Jaynes–Cummings–Hubbard model on the kagome bilayer at filling 1

Each site of the infinite kagome bilayer (one layer directly above the other) holds any number of photons a, and one two-level atom with lowering operator σ, so that n = a†a + σ†σ counts excitations. A site has 4 in-plane bonds and 1 interlayer bond.
H = −Σ_in-plane K_ij − Σ_interlayer K_ij + Σ u_i, with K_ij = a_i†a_j + h.c. and u = −16(a†σ + σ†a).
Bound e, the lowest energy per site at mean density ⟨n⟩ = 1.

Bounds and percentage ranges are rounded outwards (lower ends down, upper ends up). Gaps and other percentages come from the printed numbers.

Anderson's bound writes H as a sum of overlapping cluster Hamiltonians h, each at least its lowest level. A chemical potential handles the density: replacing u by v = u + 13n shifts e by 13. Each h conserves N = Σ n, so small N can be diagonalized (levels at or near the minimum are rounded down, to certified floors). For the tail of large N, h is bounded by a sum of one-site floors, since ±K_ij ≤ n_i + n_j, and a tangent to the lower polariton, −16√n, gives u ≥ −12 − (16/3)n.
An in-plane bond has h = −K₁₂ + 0.2(v₁ + v₂). On |σ, σ⟩, |a, σ⟩, |a, a⟩, |aσ, 0⟩, |a², 0⟩ (symmetrized) it is [5.2, −3.2√2, 0, 0, 0; −3.2√2, 5.2, −3.2√2, −1, 0; 0, −3.2√2, 5.2, 0, −2; 0, −1, 0, 5.2, −3.2√2; 0, 0, −2, −3.2√2, 5.2]. For N = 0…5 the lowest levels are 0, −1.139, −1.8262, −1.748, −1.405, −0.902. For whole n the floor is (8/15)n − 2.4 ≥ 0.53n − 2.4 on each end, so h ≥ 0.53N − 4.8, which is at least −1.62 from N = 6 on.
An interlayer bond has the same h as an in-plane bond.
So e ≥ −13 + 2 × (−1.8262) + 1/2 × (−1.8262) ≥ −17.566.

Trial states bound e from above. The best Gutzwiller product of one-site states that was found has probabilities P(0), P(1), … ≈ 0.176, 0.663, 0.147, 0.013, 0.001, <0.001, … with |⟨a⟩| = 0.71 and |⟨σ⟩| = 0.41. From its unrounded amplitudes, on-site energy −14.2644 and hopping −2.5345 give e ≤ −16.798. Products of clusters of 2 sites, holding all the interlayer bonds, give −16.809. Those of 3 sites, holding 1/2 of the in-plane bonds, give −16.824.

In the table, a cluster's bonds first have equal weights within a class, each with its share of its ends. Then each u, n and bond gets its own weight. The chemical potential is optimized for every entry. Sectors up to the listed N (lower for a row's smaller clusters) are certified one by one, on symmetric states, which hold the lowest level by Perron–Frobenius. A star is all the bonds at one site. An asterisk means that the tail's floor is reached, so a higher N could do better. Gaps from the reweighted bounds to −16.824 are relative to T = 2.52, the size of the hopping energy in the cluster product.
clusters | sites | N ≤ | states in the largest sector | e ≥ (equal) | e ≥ (reweighted) | gap | seconds
bonds | 2, 2 | 18 | 37 | −17.566 | −17.566 | 29% | 0.2
pairs of adjacent bonds of one class + interlayer bonds | 3, 2 | 10 | 211 | −17.368 | −17.351 | 21% | 0.5
triangles + interlayer bonds | 3, 2 | 10 | 77 | −17.347 | −17.345 | 21% | 0.4
4-rings | 4 | 12 | 1186 | −17.276 | −17.276 | 18% | 0.3
stars | 6 | 22 | 160798 | −17.043* | −17.034* | 8.3% | 87

For the stars, leaving the weights of n or of u unoptimized gives −17.038 or −17.042. With all weights free, also making equivalent sites agree on every P(n) up to n = 4 gives −17.030. Thus −17.030 ≤ e ≤ −16.824, and the Gutzwiller bound is too high by 1.0% to 9.3% of T.

With the hopping scaled by s, using reweighted 4-rings:
s | e ≥ | Gutzwiller e ≤
1/4 | −16.083 | −16.000
1/2 | −16.329 | −16.000
3/4 | −16.732 | −16.248
5/4 | −17.933 | −17.488
3/2 | −18.673 | −18.258
2 | −20.314 | −19.949
As e is concave in s, the true hopping energy at s = 1 is at least (−20.314 + 16.824)/1 = −3.49 and at most (−16.824 + 16.329)/0.5 = −0.99.